The lowest band of a two-dimensional electron in a reversing magnetic field

H = −∂²/∂x² + (−i∂/∂y − A(x))² acts in the continuum plane. The field B = A′ is −1 for x < 0, 1 for 0 < x < 1, −2 for 1 < x < 2 and 1 for x > 2, and A(0) = 0. Enclose E, the bottom of the spectrum.

Bounds are rounded outwards (lower ones down, upper ones up), and the least values of G and the parabolas' minima are rounded down. Gaps come from the printed numbers.

Here A = −x, x, −2x + 3 and x − 3 in turn. For ψ = e^(iky)f(x), the potential for f is (A − k)², with lowest level E(k). The commutator of the two velocities gives H ≥ −B ≥ −1. Dropping the field altogether gives 0.

From above, take f = 10 + 3x − x² on −2 < x < 5, and 0 elsewhere.
x | ∫f² | ∫f′² | ∫Af² | ∫A²f²
−2 to 0 | 1216/15 | 158/3 | 676/15 | 4048/105
0 to 1 | 3751/30 | 13/3 | 3973/60 | 4754/105
1 to 2 | 4441/30 | 1/3 | 0 | 10249/210
2 to 5 | 2061/10 | 57 | −423/20 | 2934/35
The best k is ⟨A⟩ ≈ 0.1609, with energy 0.2041 + 0.3864 − 0.0259, so E ≤ 0.565.

At k = 0.3, for any continuous F, expanding ∫(f′ + Ff)² ≥ 0 bounds E(k) by the least of G = F′ − F² + (A − 0.3)².
x | F | G | least
below −1 | −0.2 + 0.8x | 0.85 + 0.92x + 0.36x² | 0.262
−1 to −0.5 | −0.24 + 0.76x | 0.7924 + 0.9648x + 0.4224x² | 0.250
−0.5 to 0 | −0.32 + 0.6x | 0.5876 + 0.984x + 0.64x² | 0.255
0 to 0.5 | −0.32 + 0.32x | 0.3076 − 0.3952x + 0.8976x² | 0.264
0.5 to 1 | −0.28 + 0.24x | 0.2516 − 0.4656x + 0.9424x² | 0.254
1 to 1.5 | −0.32 + 0.28x | 7.4676 − 10.6208x + 3.9216x² | 0.276
1.5 to 2 | −0.14 + 0.16x | 7.4304 − 10.7552x + 3.9744x² | 0.240
2 to 2.5 | 0.9 − 0.36x | 9.72 − 5.952x + 0.8704x² | 0.280
2.5 to 3 | −0.4 + 0.16x | 10.89 − 6.472x + 0.9744x² | 0.243
3 to 3.5 | −0.76 + 0.28x | 10.5924 − 6.1744x + 0.9216x² | 0.250
above 3.5 | −2.93 + 0.9x | 3.2051 − 1.326x + 0.19x² | 0.891
So E(0.3) ≥ 0.240, against an uncertified estimate of 0.499.

Outside −3.5 ≤ k ≤ 3.5, |A − k| ≥ 2.5 for 0 ≤ x ≤ 2. Any zero of A − k then has 2.5 magnetic lengths of uniform field on each side. Cut out with Neumann ends, that oscillator starts above 0.98|B|, and the potential is higher everywhere else, so E(k) ≥ 0.98. In between, E(k) − k² is a minimum of functions linear in k, so it's concave and lies above its chords. Fine step potentials bound E(k) at each node:
k | E(k) ≥ | parabola below E back to the last node (rounded) | its minimum
−3.5 | 10.249 | – | –
−0.7 | 0.939 | k² + 0.8750k + 1.0615 | 0.939 at −0.7
0 | 0.545 | k² + 0.1371k + 0.5450 | 0.540 at −0.07
0.23 | 0.503 | k² − 0.4126k + 0.5450 | 0.502 at 0.21
0.3 | 0.499 | k² − 0.5871k + 0.5851 | 0.498 at 0.294
0.4 | 0.499 | k² − 0.7000k + 0.6190 | 0.496 at 0.35
0.5 | 0.509 | k² − 0.8000k + 0.6590 | 0.499 at 0.4
1 | 0.697 | k² − 1.1240k + 0.8210 | 0.505 at 0.56
1.5 | 0.928 | k² − 2.0380k + 1.7350 | 0.696 at 1.02
2.2 | 0.997 | k² − 3.6014k + 4.0801 | 0.837 at 1.80
3.5 | 0.999 | k² − 5.6985k + 8.6936 | 0.575 at 2.85
The weakest stretch, 0.3 to 0.4, gives E ≥ 0.496.

Finite elements at k = 0.346 give E ≤ 0.49821. Adding nodes where the bound is weakest, with each E(k) bounded to five places:
nodes | weakest k | lower | gap/max abs(B) | seconds
2 | 0.66 | −7.1 | 3.8 | 0.9
4 | −0.19 | −0.8 | 0.65 | 1
7 | 1.48 | 0.471 | 0.014 | 2
11 | 0.35 | 0.4967 | 7.6e-4 | 3
14 | 0.34 | 0.49808 | 6.5e-5 | 4
With 14 nodes, the parabolas stay above the unrounded upper bound outside [0.33, 0.4], so any minimizing k lies there.

At k = 0.346, ⟨x⟩ ≈ 0.83, ⟨(A − k)²⟩ ≈ 0.289 and E″ ≈ 0.89, and the regions hold 0.2746, 0.3323, 0.2154 and 0.1777 of the state (uncertified). The band dips at least 0.501 below the bulk Landau level 1.